Forces and potentials from energy bounds for ¹Σ⁺, ³Σ⁺ and ³Π in FB¹²⁺ at R = 0.5 bohr

Two electrons move in the continuum around fixed nuclei: F and B are a distance R apart, where R = 0.5. In atomic units Ĥ = h₁ + h₂ + 1/r₁₂, with h = −∇²/2 − 9/r_F − 5/r_B. Energies omit the nuclear repulsion, 45/0.5 = 90. The point group is C∞v, of whose rotations about the z axis only multiples of 45° are used to sort the states. In each of the sectors ¹Σ⁺ (totally symmetric), ³Σ⁺ and ³Π (transforming like x), the levels are E₀ ≤ E₁ ≤ …, with each multiplet counted once. What does an enclosure of E₀ prove about the exact state?

Bounds are rounded outwards (lower ones and ρ down, upper ones up), and the factor 2λ + 2c − s is rounded up. Relative widths come from the printed numbers.

Certified lower bounds on the levels of h include −50.709 (1σ), −29.077 (2σ), −18.610 (1π), −16.188 (3σ), −13.148 (4σ), −11.200 (2π) and −9.070 (3π). Their sums bound the levels of Ĥ, as the repulsion is positive. Bazley's projection, 1/r₁₂ ≥ (Q r₁₂ Q)⁻¹ with Q spanned by the pairs of 24 orbitals, restores part of it:

sector | some low configurations without repulsion | Bazley's E₀ ≥ | Bazley's E₁ ≥
¹Σ⁺ | (1σ)² −101.418, 1σ 2σ −79.786, 1σ 3σ −66.897 | −96.567 | −77.341
³Σ⁺ | 1σ 2σ −79.786, 1σ 3σ −66.897, 1σ 4σ −63.857 | −77.730 | −65.052
³Π | 1σ 1π −69.319, 1σ 2π −61.909, 1σ 3π −59.779 | −67.196 | −60.496

A normalized ψ of K correlated Gaussians has λ = ⟨Ĥ⟩ and r = (Ĥ − λ)ψ. Even with half its kinetic energy, h is certified to stay above −96. So with T the electrons' kinetic energy and any s > 0, Ĥ + c ≥ (T + s)/2 for c = 192 + s/2. Given ρ ≤ E₁ and μ ≥ ⟨r|(Ĥ + c)⁻¹|r⟩, the weighted Temple inequality bounds λ − E₀ by ε = μ(ρ + c)/(ρ − λ). Where Bazley's bound on E₀ is closer, ε is the distance to that. The part χ of ψ orthogonal to the exact state lies above ρ and has ⟨χ|Ĥ − E₀|χ⟩ ≤ ε, so ‖χ‖² ≤ b = ε/(ρ − λ) and ⟨χ|T|χ⟩ ≤ τ = 2ε + (2λ + 2c − s)b. By hydrogen's inequality ⟨χ|1/r|χ⟩ ≤ ‖χ‖‖∇χ‖, its 1/r₁₂ is at most √(bτ), and its Σ1/r over both electrons twice that. For an operator A ≥ 0, √⟨A⟩ obeys the triangle inequality, so the exact mean lies between the two values (√⟨ψ|A|ψ⟩ ± √⟨χ|A|χ⟩)², once the larger is divided by 1 − b. Each step is rounded outwards, with μ covering the rounding of λ, and each ± has one more unit in its last digit for the rounding of the root before it.

¹Σ⁺ has ρ = −77.35, s = 50 and c = 217. Some smaller bases give:

K | λ | μ | ε | b | τ | √(T in ψ) ± √τ | exact T
16 | −96.011 | 0.0470 | 0.352 | 0.0189 | 4.34 | 8.60 ± 2.10 | [42, 117]
32 | −96.0288 | 0.00452 | 0.0338 | 0.00181 | 0.416 | 8.603 ± 0.646 | [63, 86]
64 | −96.03048 | 0.000332 | 0.00249 | 0.000134 | 0.0307 | 8.603 ± 0.177 | [70.9, 77.1]

At K = 128 (13 s), λ = −96.030600 and μ = 2.34×10⁻⁵. Rounding up, ε = 0.000175, b = 0.000175/18.680600 = 9.37×10⁻⁶, τ = 2·0.000175 + 191.94·9.37×10⁻⁶ = 0.00215 and √(bτ) = 0.000142.

A | mean in ψ | its root ± √(bound in χ) | exact mean | relative width
T | 74.00657 | 8.6027 ± 0.0465 | [73.2, 74.9] | 2.3%
1/r₁₂ | 5.20439 | 2.2813 ± 0.0121 | [5.14, 5.26] | 2.3%
Σ1/r_F | 17.09910 | 4.1351 ± 0.0170 | [16.95, 17.25] | 1.8%
Σ1/r_B | 4.26992 | 2.0664 ± 0.0170 | [4.20, 4.35] | 3.5%

³Σ⁺ has ρ = −65.06, s = 50 and c = 217. Some smaller bases give:

K | λ | μ | ε | b | τ | √(T in ψ) ± √τ | exact T
32 | −77.685 | 0.0147 | 0.045 | 0.00357 | 0.907 | 7.747 ± 0.954 | [46, 76]
64 | −77.6917 | 0.00132 | 0.0159 | 0.00126 | 0.320 | 7.747 ± 0.567 | [51, 70]
128 | −77.69221 | 9.67×10⁻⁵ | 0.00117 | 9.27×10⁻⁵ | 0.0236 | 7.747 ± 0.155 | [57.6, 62.5]

At K = 256 (37 s), λ = −77.692242 and μ = 2.04×10⁻⁵. Rounding up, ε = 0.000246, b = 0.000246/12.632242 = 1.95×10⁻⁵, τ = 2·0.000246 + 228.62·1.95×10⁻⁵ = 0.00496 and √(bτ) = 0.000311.

A | mean in ψ | its root ± √(bound in χ) | exact mean | relative width
T | 60.01928 | 7.7472 ± 0.0706 | [58.9, 61.2] | 3.8%
1/r₁₂ | 2.05842 | 1.4347 ± 0.0178 | [2.00, 2.11] | 5.3%
Σ1/r_F | 11.36138 | 3.3707 ± 0.0251 | [11.19, 11.54] | 3.1%
Σ1/r_B | 7.50351 | 2.7393 ± 0.0251 | [7.36, 7.65] | 3.9%

³Π has ρ = −60.5, s = 50 and c = 217 (its Gaussians also reach ³Φ, which Bazley's bound puts above −58.409). Some smaller bases give:

K | λ | μ | ε | b | τ | √(T in ψ) ± √τ | exact T
32 | −67.147 | 0.00722 | 0.049 | 0.00738 | 1.95 | 7.17 ± 1.41 | [33, 75]
64 | −67.1500 | 0.00106 | 0.0250 | 0.00376 | 0.989 | 7.169 ± 0.996 | [38, 67]
128 | −67.15035 | 0.000283 | 0.00666 | 0.00101 | 0.266 | 7.169 ± 0.517 | [44, 60]

At K = 256 (55 s), λ = −67.15043 and μ = 7.06×10⁻⁵. Rounding up, ε = 0.00167, b = 0.00167/6.65043 = 0.000252, τ = 2·0.00167 + 249.70·0.000252 = 0.0663 and √(bτ) = 0.00409.

A | mean in ψ | its root ± √(bound in χ) | exact mean | relative width
T | 51.3995 | 7.169 ± 0.259 | [47.7, 55.2] | 15%
1/r₁₂ | 2.10735 | 1.4517 ± 0.0641 | [1.92, 2.30] | 18%
Σ1/r_F | 11.18951 | 3.3451 ± 0.0906 | [10.5, 11.9] | 13%
Σ1/r_B | 3.99035 | 1.9976 ± 0.0906 | [3.63, 4.37] | 19%

The total energy E is E₀ ∈ [λ − ε, λ] plus the centres' own 90. The virial theorem gives the force on a uniform stretch, −R dE/dR = E + ⟨T⟩:

state | E | E + ⟨T⟩ | dE/dR | the frame tends to
¹Σ⁺ | [−6.0308, −6.0306] | [67.1692, 68.8694] | [−137.8, −134.3] | expand
³Σ⁺ | [12.3075, 12.3078] | [71.2075, 73.5078] | [−147.1, −142.4] | expand
³Π | [22.8479, 22.8496] | [70.5479, 78.0496] | [−157, −141] | expand

The exact means are ordered (with overlapping ones in braces) as follows.
T: ³Π < ³Σ⁺ < ¹Σ⁺
1/r₁₂: {³Π, ³Σ⁺} < ¹Σ⁺
Σ1/r_F: {³Π, ³Σ⁺} < ¹Σ⁺
Σ1/r_B: {³Π, ¹Σ⁺} < ³Σ⁺